Order of two Bloch levels at A in a hexagonal lattice with space group P6/mmm

A particle in the infinite continuum has H = −∇² + V, with

V = 0.3 C₁ + 0.2 C₂ + 0.1 C₃
C₁ = cos z
C₂ = cos x + cos y + cos(x − y)
C₃ = [cos x + cos y + cos(x − y)] cos z

The coordinates are the phases bᵢ·r of the cell's reciprocal basis, so ∇² = ∂x² + ∂x∂y + ∂y² + 0.5∂z², with energies in units of ħ²b₁²/2m. Reciprocal vectors G = (h, j, l) have integer entries, and |G|² = h² + hj + j² + 0.5l².

At Bloch vector k = (0, 0, 1/2), sector A is even under (x, y, z) → (−x, −x + y, z), (−x + y, y, z) and (x, y, −z). Sector B is even under (−x, −x + y, z) and (−x + y, y, z), and odd under (x, y, −z). Bound their lowest levels, E_A and E_B, and Δ = E_B − E_A.

Bounds are rounded outwards (lower ones down, upper ones up). Percentages and bounds on Δ come from the printed numbers.

Term by term V ≥ −(0.3×1 + 0.2×3 + 0.1×3) = −1.2, and subdividing the cell proves V ≥ v = −0.451.

Sector A has symmetrized waves of kinetic energy 0.125, 1.125, 1.125, …, of which eight are needed.

function | kinetic energy t | mean square
f₁ = cos(z/2) | 0.125 | 1/2
f₂ = [cos x + cos y + cos(x − y)] cos(z/2) | 1.125 | 3/4
f₃ = cos(3z/2) | 1.125 | 1/2
f₄ = [cos x + cos y + cos(x − y)] cos(3z/2) | 2.125 | 3/4
f₅ = [cos(2x − y) + cos(x − 2y) + cos(x + y)] cos(z/2) | 3.125 | 3/4
f₆ = [cos 2x + cos 2y + cos(2x − 2y)] cos(z/2) | 4.125 | 3/4
f₇ = [cos(2x − y) + cos(x − 2y) + cos(x + y)] cos(3z/2) | 4.125 | 3/4
f₈ = [cos 2x + cos 2y + cos(2x − 2y)] cos(3z/2) | 5.125 | 3/4

C₁f₁ = (1/2) f₁ + (1/2) f₃
C₂f₁ = f₂
C₃f₁ = (1/2) f₂ + (1/2) f₄
Vf₁ = 0.15 f₁ + 0.25 f₂ + 0.15 f₃ + 0.05 f₄
C₁f₂ = (1/2) f₂ + (1/2) f₄
C₂f₂ = (3/2) f₁ + f₂ + f₅ + (1/2) f₆
C₃f₂ = (3/4) f₁ + (1/2) f₂ + (3/4) f₃ + (1/2) f₄ + (1/2) f₅ + (1/4) f₆ + (1/2) f₇ + (1/4) f₈
Vf₂ = 0.375 f₁ + 0.4 f₂ + 0.075 f₃ + 0.2 f₄ + 0.25 f₅ + 0.125 f₆ + 0.05 f₇ + 0.025 f₈

So f₁ has energy θ = 0.125 + 0.15 = 0.275, and squared couplings (after normalization) w₂ = 0.25²×(3/2) = 0.09375, w₃ = 0.15² = 0.0225 and w₄ = 0.05²×(3/2) = 0.00375. Orthogonal to f₁ and f₂, H ≥ t + v ≥ 1.125 − 0.451 = 0.674. So E = 0.167 is a lower bound if the Schur complement of H − E on f₁ and f₂ is nonnegative. Each other function lowers that by at most the product of its couplings over t + v − E, which leaves 1/2 × [[a, b], [b, c]], with
a = 0.108 − 0.0225/0.507 − 0.00375/1.507 ≥ 0.0611
c = 2.037 − 0.005625/0.507 − 0.06/1.507 − 0.09375/2.507 − 0.0271875/3.507 − 0.0009375/4.507 ≥ 1.9407
|b| = |0.375 − 0.01125/0.507 − 0.015/1.507| ≤ 0.3429
As a > 0 and ac ≥ b², E_A ≥ 0.167. From above, f₁ + u f₂ has energy (0.275 + 0.75 u + 2.2875 u²)/(1 + 1.5 u²), and u = −0.19 gives E_A ≤ 0.205.

Sector B starts at t = 0.125, 1.125, 1.125, …, of which eight are needed.

function | t | mean square
g₁ = sin(z/2) | 0.125 | 1/2
g₂ = [cos x + cos y + cos(x − y)] sin(z/2) | 1.125 | 3/4
g₃ = sin(3z/2) | 1.125 | 1/2
g₄ = [cos x + cos y + cos(x − y)] sin(3z/2) | 2.125 | 3/4
g₅ = [cos(2x − y) + cos(x − 2y) + cos(x + y)] sin(z/2) | 3.125 | 3/4
g₆ = [cos 2x + cos 2y + cos(2x − 2y)] sin(z/2) | 4.125 | 3/4
g₇ = [cos(2x − y) + cos(x − 2y) + cos(x + y)] sin(3z/2) | 4.125 | 3/4
g₈ = [cos 2x + cos 2y + cos(2x − 2y)] sin(3z/2) | 5.125 | 3/4

C₁g₁ = −(1/2) g₁ + (1/2) g₃
C₂g₁ = g₂
C₃g₁ = −(1/2) g₂ + (1/2) g₄
Vg₁ = −0.15 g₁ + 0.15 g₂ + 0.15 g₃ + 0.05 g₄
C₁g₂ = −(1/2) g₂ + (1/2) g₄
C₂g₂ = (3/2) g₁ + g₂ + g₅ + (1/2) g₆
C₃g₂ = −(3/4) g₁ − (1/2) g₂ + (3/4) g₃ + (1/2) g₄ − (1/2) g₅ − (1/4) g₆ + (1/2) g₇ + (1/4) g₈
Vg₂ = 0.225 g₁ + 0.075 g₃ + 0.2 g₄ + 0.15 g₅ + 0.075 g₆ + 0.05 g₇ + 0.025 g₈

Here θ = 0.125 − 0.15 = −0.025, and w₂ = 0.15²×(3/2) = 0.03375, w₃ = 0.15² = 0.0225 and w₄ = 0.05²×(3/2) = 0.00375. Keeping g₁ and g₂, with E = −0.0802 below 1.125 − 0.451:
a = 0.0552 − 0.0225/0.7542 − 0.00375/1.7542 ≥ 0.02322
c = 1.8078 − 0.005625/0.7542 − 0.06/1.7542 − 0.03375/2.7542 − 0.0121875/3.7542 − 0.0009375/4.7542 ≥ 1.75044
|b| = |0.225 − 0.01125/0.7542 − 0.015/1.7542| ≤ 0.20154
As a > 0 and ac ≥ b², E_B ≥ −0.0802. From above, g₁ + u g₂ has energy (−0.025 + 0.45 u + 1.6875 u²)/(1 + 1.5 u²), and u = −0.13 gives E_B ≤ −0.0536.

So far −0.2852 ≤ Δ ≤ −0.2206, which already puts B lower. Now let P project on a sector's n functions of least kinetic energy, listed above or not. Ritz's upper bound ignores the rest. Schur's lower bound keeps the couplings to them, but lowers V to −0.451 among them. Aronszajn's lowers W = V + 0.451 ≥ 0 to WP(PWP)⁻¹PW, and also bounds the second level, which Temple's inequality needs.

sector | n | Ritz (upper) | Schur | Aronszajn | Temple | (upper − best lower)/splitting | time
A | 1 | 0.28 | 0.07 | 0.11 | −0.03 | 67% | 4 ms
A | 3 | 0.1853 | 0.1833 | 0.1835 | 0.1800 | 0.71% | 4 ms
A | 9 | 0.1838920 | 0.1838871 | 0.1838872 | 0.1838611 | 0.0019% | 4 ms
B | 1 | −0.025 | −0.100 | −0.086 | −0.111 | 24% | 5 ms
B | 3 | −0.06983 | −0.07019 | −0.07018 | −0.07075 | 0.14% | 6 ms
B | 9 | −0.0701295 | −0.0701316 | −0.0701316 | −0.0701389 | 0.00083% | 5 ms

Hence −0.2540236 ≤ Δ ≤ −0.2540167, and B is lower. Among all the levels at this k (uncertified), E_A is band 2 and E_B is band 1.

First-order perturbation theory gives Δ = −0.3. Second order gives 0.275 − 0.11625/1 − 0.00375/2 ≈ 0.157 for A, which is provably too low, by about 11% of |Δ|. For B it gives −0.025 − 0.05625/1 − 0.00375/2 ≈ −0.083, which is provably too low, by about 5.1% of |Δ|.

Against E_A ≈ 0.183888 (from a more precise calculation), at n = 3 the Ritz value, 0.185281, is 0.001393 too high and the Schur bound, 0.183387, is 0.000501 too low. The omitted part of the state has mean kinetic energy 3.1 and mean potential 0.35 (uncertified), where the bound assumes −0.451. Giving every omitted function the least of their kinetic energies, 2.125, makes the Schur bound 0.182041, which multiplies its error by 3.7. Using the floor −1.2 instead makes the Schur bound 0.182384, which multiplies its error by 3.0.